Casimir inequalities for the spin-1 Heisenberg ladder with staggered dimerization

Each cell n ∈ ℤ has spins aₙ and bₙ of length 1 (ħ = 1), and

H = Σₙ [4 bₙ·aₙ₊₁ + 2 aₙ·bₙ₊₁ + aₙ·bₙ].

Bound the ground-state energy per cell, e, in exact rationals by adding angular momenta.

Bounds and percentage ranges are rounded outwards (lower ends down, upper ends up). The gap and percentages come from the printed bounds.

Averaged over n, let x = ⟨bₙ·aₙ₊₁⟩, y = ⟨aₙ·bₙ₊₁⟩ and z = ⟨aₙ·bₙ⟩, so that e = 4x + 2y + z. A block here is two groups of spins, with one coupling inside each and one between them. The pairs in a group of total length A add up to [A(A + 1) − Σs(s + 1)]/2, and groups of lengths A ≥ B have a scalar product in [−B(A + 1), AB]. A block's lowest level is a linear inequality on the means, and a linear program combines these.

Single bonds give x ≥ −2, y ≥ −2 and z ≥ −2, so e ≥ −8 − 4 − 2 = −14.

Blocks of three spins:
- b₂·(a₁ + a₃) ≥ −1×(2 + 1), so x + y ≥ −3 (the last optimum had −4).
- b₁·(a₁ + a₂) ≥ −1×(2 + 1), so x + z ≥ −3 (was −4).
Then e = x + 2(x + y) + (x + z) ≥ −2 − 6 − 3 = −11. An optimal point is x = −2, y = −1, z = −1. Such blocks of four, five or six gain nothing in x, y and z alone.

All two-group blocks of up to six among seven consecutive spins (ordered a₁, b₁, a₂, …), with 9 unknowns, stay at −11.

From above, take products of blocks in which two groups at full length are coupled to their least total spin. The projection theorem gives the moments, and a bond between blocks has their product. Periods of 1, 2, 3 and 4 cells were searched.
- Single spins, repeated every cell: point a₁ up and b₁ down. Then x = −1, y = −1 and z = −1, so e ≤ −7.
- Pairs, repeated every cell: couple b₁ with a₂ to a singlet, so that ⟨b₁·a₂⟩ = −2. Then x = −2, y = 0 and z = 0, so e ≤ −8.
- Up to five spins: nothing lower was found.

Numerically, locally translation-invariant density matrices on 7 spins certify e ≥ −9.710 (0.8 s for the best cluster tried), and a matrix-product state of bond dimension 32 certifies e ≤ −9.281 (1 s). The gap between the rational bounds −11 and −8 is 3.00, about 32% of |e| ≈ 9.281. By the numerical bounds, the rational lower bound's own error is 43 to 58% of that gap.

The matrix-product state has x = −1.6147, y = −0.9926 and z = −0.8377 (uncertified). Its excess over −11 is the sum of each inequality's slack times its multiplier:

inequality | slack | multiplier | product
x ≥ −2 | 0.3853 | 1 | 0.3853
x + y ≥ −3 | 0.3927 | 2 | 0.7854
x + z ≥ −3 | 0.5476 | 1 | 0.5476

These products, from the rounded means, add up to 1.7183.

With coupling J on the z bonds, e = 4x + 2y + Jz. Other blocks then matter too:
- b₂·(a₁ + a₂ + a₃) ≥ −1×(3 + 1), so x + y + z ≥ −4.

J | optimal x, y, z | e ≥
0 to 4 | −2, −1, −1 | −10 − J
4 to 16 | −1, −1, −2 | −6 − 2J